Casimir inequalities for the spin-1 Heisenberg sawtooth chain

Each cell n ∈ ℤ has spins aₙ and bₙ of length 1 (ħ = 1), and

H = Σₙ [aₙ·bₙ + bₙ·aₙ₊₁ + 2 aₙ·aₙ₊₁].

Bound the ground-state energy per cell, e, in exact rationals by adding angular momenta.

Bounds and percentage ranges are rounded outwards (lower ends down, upper ends up), but a fraction's decimal after ≈ is rounded to the nearest. The gap and percentages come from the printed bounds.

Averaged over n, let x = ⟨aₙ·bₙ + bₙ·aₙ₊₁⟩/2 and y = ⟨aₙ·aₙ₊₁⟩, so that e = 2x + 2y. A block here is two groups of spins, with one coupling inside each and one between them. The pairs in a group of total length A add up to [A(A + 1) − Σs(s + 1)]/2, and groups of lengths A ≥ B have a scalar product in [−B(A + 1), AB]. A block's lowest level, averaged over its images under the lattice's symmetries, is a linear inequality on the means, and a linear program combines these.

Single bonds give x ≥ −2 and y ≥ −2, so e ≥ −4 − 4 = −8.

Blocks of three spins:
- With a₁ + a₂ of length 0, 1 or 2, b₁·(a₁ + a₂) + 2 a₁·a₂ is at least 0 − 4 = −4, −2 − 2 = −4 or −3 + 2 = −1, so x + y ≥ −2 (the last optimum had −4).
Then e = 2(x + y) ≥ −4. An optimal point is x = −1, y = −1. Such blocks of four, five or six gain nothing in x and y alone.

Bring in the uncoupled p = ⟨bₙ·bₙ₊₁⟩, q = ⟨aₙ·bₙ₊₁ + bₙ·aₙ₊₂⟩/2 and r = ⟨aₙ·aₙ₊₂⟩, which must cancel in the end:
- With a₁ + b₁ + b₂ + a₃ of length 0, 1, 2, 3 or 4, 3 a₂·(a₁ + b₁ + b₂ + a₃) + a₁·b₁ + a₁·b₂ + a₁·a₃ + b₁·b₂ + b₁·a₃ + b₂·a₃ is at least −4, −9, −10, −10 or −9, so 8x + 6y + p + 2q + r ≥ −10.
- With a₁ + b₁ + a₃ of length 0, 1, 2 or 3, 3 a₂·(a₁ + b₁ + a₃) + a₁·b₁ + a₁·a₃ + b₁·a₃ is at least 0 − 3 = −3, −6 − 2 = −8, −9 + 0 = −9 or −12 + 3 = −9, so 4x + 6y + q + r ≥ −9.
- With a₁ + b₁ and b₂ + a₃ of lengths (0, 0), (0, 1), (0, 2), (1, 0), (1, 1), (1, 2), (2, 0), (2, 1) or (2, 2), −3 (a₁ + b₁)·(b₂ + a₃) + a₁·b₁ + 3 b₂·a₃ is at least −8, −5, 1, −7, −7, −4, −5, −8 or −8, so 4x − 3p − 6q − 3r ≥ −8.
- With a₁ + b₁ of length 0, 1 or 2, −2 a₃·(a₁ + b₁) + a₁·b₁ is at least 0 − 2 = −2, −2 − 1 = −3 or −4 + 1 = −3, so x − 2q − 2r ≥ −3.
Then e = (3/29)(8x + 6y + p + 2q + r) + (20/87)(4x + 6y + q + r) + (1/29)(4x − 3p − 6q − 3r) + (10/87)(x − 2q − 2r) ≥ −30/29 − 60/29 − 8/29 − 10/29 = −108/29 ≈ −3.7241. An optimal point is x = −13/29, y = −41/29, p = 15/29, q = 8/29, r = 1.

All two-group blocks of up to six among seven consecutive spins (ordered a₁, b₁, a₂, …), with 9 unknowns, stay at −108/29. The uncoupled p, q and r were picked with hindsight, by trying subsets of the means in this program's certificate.

From above, take products of blocks in which two groups at full length are coupled to their least total spin. The projection theorem gives the moments, and a bond between blocks has their product. Periods of 1, 2, 3 and 4 cells were searched.
- Single spins, repeated every two cells: point a₁, b₂ up and b₁, a₂ down. Then x = (−2×1 + 2×1)/4 = 0 and y = −1, so e ≤ −2.
- Pairs: nothing lower was found.
- Up to five spins, repeated every four cells: couple a₁ + a₃ + b₄ (spin 3) with a₂ + a₄ (spin 2) to total spin 1, pointing up, so that, for example, ⟨a₁·a₂⟩ = −4/3, ⟨aᶻ₁⟩ = 2/3 and ⟨aᶻ₂⟩ = −1/2; point b₁, b₂, b₃ down. Then x = (−3×2/3 + 3×1/2 − 4/3 + 4/9)/8 = −25/144 and y = (−3×4/3 − 1/3)/4 = −13/12, so e ≤ −181/72 ≈ −2.5139.

Numerically, locally translation-invariant density matrices on 7 spins certify e ≥ −3.273 (1 s for the best cluster tried), and a matrix-product state of bond dimension 32 certifies e ≤ −3.137 (1 s). The gap between the rational bounds −108/29 and −181/72 is 1.21, about 39% of |e| ≈ 3.137. By the numerical bounds, the rational lower bound's own error is 37 to 49% of that gap.

The matrix-product state has x = −0.429, y = −1.139, p = −0.295, q = 0.428 and r = 0.438 (uncertified). Its excess over −108/29 is the sum of each inequality's slack times its multiplier:

inequality | slack | multiplier | product
8x + 6y + p + 2q + r ≥ −10 | 0.733 | 3/29 | 0.076
4x + 6y + q + r ≥ −9 | 1.316 | 20/87 | 0.303
4x − 3p − 6q − 3r ≥ −8 | 3.287 | 1/29 | 0.113
x − 2q − 2r ≥ −3 | 0.839 | 10/87 | 0.096

These products, from the rounded means, add up to 0.588.

With coupling J on the y bonds, e = 2x + Jy. Keep to coupled pairs. Other blocks then matter too:
- b₁·(a₁ + a₂) ≥ −1×(2 + 1), so x ≥ −3/2.
- With a₁ + a₂ of length 0, 1 or 2, 2 b₁·(a₁ + a₂) + a₁·a₂ is at least 0 − 2 = −2, −4 − 1 = −5 or −6 + 1 = −5, so 4x + y ≥ −5.
- a₂·(a₁ + a₃) ≥ −1×(2 + 1), so y ≥ −3/2.

J | optimal x, y | e ≥
0 to 1/2 | −3/2, 1 | −3 + J
1/2 to 2 | −1, −1 | −2 − J
2 to 4 | −1/2, −3/2 | −1 − (3/2)J